Blume–Capel model on the rock-salt lattice, with J₁, J₂ and D

The infinite rock-salt lattice consists of the integer points (x, y, z), of type A where x + y + z is even and B where it is odd, with metric R² = x² + y² + z². Each site has a spin S = 0 or ±1, and H = Σ J SᵢSⱼ + Σ D Sᵢ², counting each pair once, with couplings labelled by symmetry class.

class | R² | example | pairs per site
1 | 1 | (0,0,0) to (1,0,0), A–B | 3
2 | 2 | (0,0,0) to (1,1,0), A–A | 3

Bound the ground-state energy per site, E₀, for (J₁, J₂, D) = (−3, 2, 1), (4, 3, 7) and (−4, 2, 1).

With spatial averages Q = ⟨S²⟩ and C = ⟨SᵢSⱼ⟩, the energy per site is E = 3J₁C₁ + 3J₂C₂ + (1/2)DQ_A + (1/2)DQ_B. An inequality that holds in every state of a small cluster can be averaged over all the cluster's symmetry images. That makes it a linear constraint on these moments in any configuration, periodic or not. Below, a, b, c, … are the values on a cluster's sites, in order, and brackets give the classes of their pairs. Each step adds a constraint that the last optimum violates, and minimizes E again. The steps were picked from a wider search, with the final certificate known.

For (−3, 2, 1), E = (1/2)Q_A + (1/2)Q_B − 9C₁ + 6C₂. Term by term, E ≥ −15 at the moments (Q_A, Q_B, C₁, C₂) = (0, 0, 1, −1).
On the pair a (0,0,0), b (1,0,0) [types AB; in class 1], b² − ab ≥ 0 in all 3² states, so L₁ = Q_B − C₁ ≥ 0. It was −1 at the last optimum; now linear programming gives E ≥ −29/2 at (0, 1, 1, −1).
On (0,0,0), (1,1,0) [types AA; in class 2], a² + b² + 2ab ≥ 0 in all 3² states, so L₂ = Q_A + C₂ ≥ 0. It was −1; now E ≥ −14 at (1, 1, 1, −1).
On the right triangle a (0,0,0), b (1,0,0), c (1,1,0) [types ABA; ab, bc in class 1; ac in 2], −ab + ac − bc ≥ −1 in all 3³ states, so L₃ = 1 − 2C₁ + C₂ ≥ 0. It was −2; now E ≥ −11/2 at (1, 0, 0, −1).
On (0,0,0), (1,1,0), (1,0,1) [types AAA; all pairs in class 2], ab + ac + bc ≥ −1 in all 3³ states, so L₄ = 1 + 3C₂ ≥ 0. It was −2; now E ≥ −14/3 at (1/3, 1/3, 1/3, −1/3).
On the sites of L₃, a² + 2b² + c² − 3ab + 2ac − 3bc ≥ 0 in all 3³ states, so L₅ = Q_A + Q_B − 3C₁ + C₂ ≥ 0. It was −2/3; now E ≥ −13/3 at (1/3, 1, 1/3, −1/3).
On the regular tetrahedron a (0,0,0), b (1,1,0), c (1,0,1), d (0,1,1) [types AAAA], add these lines, whose means follow the arrows:
  a² + b² + c² + d² → 4Q_A
  2(ab + ac + ad + bc + bd + cd) → 12C₂
Over 3⁴ states the least sum is 0, so L₆ = Q_A + 3C₂ ≥ 0. It was −2/3, but (1, 1/3, 1/3, −1/3) still reaches −13/3.
On the tetrahedron a (0,0,0), b (1,0,0), c (1,1,0), d (1,0,1) [types ABAA; ab, bc, bd in 1; ac, ad, cd in 2], 2b² − 2ab + ac + ad − 2bc − 2bd + cd ≥ −1 in all 3⁴ states, so L₇ = 1 + 2Q_B − 6C₁ + 3C₂ ≥ 0. It was −4/3; now E ≥ −4 at (3/7, 1, 3/7, −1/7).
The certificate is E + 4 = (1/2)L₆ + (3/2)L₇ + (5/2)(1 − Q_B), in which no term is negative. From above, a search of periodic cells suggests S = −1 where y ≡ 0 mod 2; otherwise S = +1 (4-site cell). Per cell SᵢSⱼ sums to 4 over 12 and −4 over 12 pairs, and the moments are (1, 1, 1/3, −1/3), so E₀ = −4.
Relative to the ordering energy (a uniformly random configuration’s energy minus this one’s), 2/3 + 4 = 14/3, the gap went 236%, 225%, 214%, 32%, 14%, 7.1%, 7.1%, 0, and dropping one constraint reopens it to 7.1% (L₆) or 7.1% (L₇). The simpler choice of S = +1 everywhere has moments (1, 1, 1, 1), so the certificate's nonzero term is L₆ = 4, and it lies (1/2)·4 = 2 above the lower bound.

For (4, 3, 7), E = (7/2)Q_A + (7/2)Q_B + 12C₁ + 9C₂. With L₁ to L₇, E ≥ −12 at (0, 0, −1, 0).
On the sites of L₁, b² + ab ≥ 0 in all 3² states, so L₈ = Q_B + C₁ ≥ 0. It was −1; now E ≥ −17/2 at (0, 1, −1, 0).
On the sites of L₁, a² + ab ≥ 0 in all 3² states, so L₉ = Q_A + C₁ ≥ 0. It was −1; now E ≥ −8 at (1, 1, −1, −1/3).
On the sites of L₇, 2b² + 2ab + ac + ad + 2bc + 2bd + cd ≥ −1 in all 3⁴ states, so L₁₀ = 1 + 2Q_B + 6C₁ + 3C₂ ≥ 0. It was −4; now E ≥ −8/5 at (1/5, 1/5, −1/5, −1/15).
On a (0,0,0), b (1,0,0), c (0,1,0), d (1,1,0), e (0,0,1), f (1,0,1), g (0,1,1) [types ABBABAA], add:
  3(d² + f² + g²) + 2a² → 11Q_A
  3(b² + c² + e²) → 9Q_B
  4(bd + bf + cd + cg + ef + eg) + 3(ab + ac + ae) → 33C₁
  5(ad + af + ag) + 4(df + dg + fg) → 27C₂
Over 3⁷ states the least sum is 0, so L₁₁ = 11Q_A + 9Q_B + 33C₁ + 27C₂ ≥ 0. It was −22/5; now E ≥ −6/23 at (9/23, 9/23, −9/23, 13/69).
On the sites of L₁₁, add:
  a² + d² + f² + g² → 4Q_A
  2(b² + c² + e²) → 6Q_B
  2(ab + ac + ae + bd + bf + cd + cg + ef + eg) → 18C₁
  2(ad + af + ag) + df + dg + fg → 9C₂
Over 3⁷ states the least sum is 0, so L₁₂ = 4Q_A + 6Q_B + 18C₁ + 9C₂ ≥ 0. It was −33/23; now E ≥ −5/32 at (3/4, 1/16, −1/16, −1/4).
On the sites of L₁₁, add:
  a² + d² + f² + g² → 4Q_A
  2(b² + c² + e²) → 6Q_B
  2(ab + ac + ae + bd + bf + cd + cg + ef + eg) → 18C₁
  3(ad + af + ag) + 2(df + dg + fg) → 15C₂
Over 3⁷ states the least sum is −1, so L₁₃ = 1 + 4Q_A + 6Q_B + 18C₁ + 15C₂ ≥ 0. It was −1/2; now E ≥ −1/8 at (3/4, 1/2, −1/4, −1/6).
The certificate is E + 1/8 = (1/16)L₁₀ + (1/4)L₁₁ + (1/8)L₁₂ + (1/16)L₁₃. Take S = −1 at (0,0,0), (1,1,0); S = +1 at (1,0,0), (0,1,0), (1,0,1); otherwise S = 0, with periods (2,0,0), (0,2,0), (0,0,2) (8-site cell). Per cell SᵢSⱼ sums to −6 over 24 and −4 over 24 pairs, which matches the optimum, so E₀ = −1/8.
Relative to the ordering energy, 14/3 + 1/8 = 115/24, the gap went 248%, 175%, 164%, 31%, 2.8%, 0.65%, 0, and dropping one constraint reopens it to 0.43% (L₁₀), 9.6% (L₁₁), 2.8% (L₁₂) or 0.65% (L₁₃). For general couplings the multipliers are (30J₁ − 17D)/16 on L₁₀, (2J₁ − D)/4 on L₁₁, (3D − 2J₁ − 4J₂)/8 on L₁₂ and (8J₂ + 7D − 18J₁)/16 on L₁₃. Varying J₂ alone, the proof holds for 23/8 ≤ J₂ ≤ 13/4. Above 13/4 the structure is beaten by S = −1 where x + z ≡ 0 mod 2; otherwise S = +1 (4-site cell), with moments (1, 1, −1/3, −1/3).

For (−4, 2, 1), E = (1/2)Q_A + (1/2)Q_B − 12C₁ + 6C₂. With L₁ to L₁₃, E ≥ −37/7 at (3/7, 1, 3/7, −1/7).
On a cluster of 6 sites, optimized weights (not listed), checked on all 3⁶ states, give L₁₄ = 5 + 8Q_A + 5Q_B − 32C₁ + 16C₂ ≥ 0. It was −18/7; now E ≥ −41/8 at (3/4, 1, 3/4, 1/2).
The certificate is E + 41/8 = (5/3)L₇ + (1/16)L₁₄ + (151/48)(1 − Q_B). Take S = 0 at (0,0,0); otherwise S = −1, with periods (2,0,0), (0,2,0), (0,0,2) (8-site cell). Per cell SᵢSⱼ sums to 18 over 24 and 12 over 24 pairs, which matches the optimum, so E₀ = −41/8.
Relative to the ordering energy, 2/3 + 41/8 = 139/24, the gap went 2.8%, 0, and dropping one constraint reopens it to 1.3% (L₇) or 2.8% (L₁₄). The simpler choice of S = +1 everywhere has moments (1, 1, 1, 1), so the certificate's nonzero term is L₁₄ = 2, and it lies (1/16)·2 = 1/8 above the lower bound.

The searches whose results were kept took 0.6 s.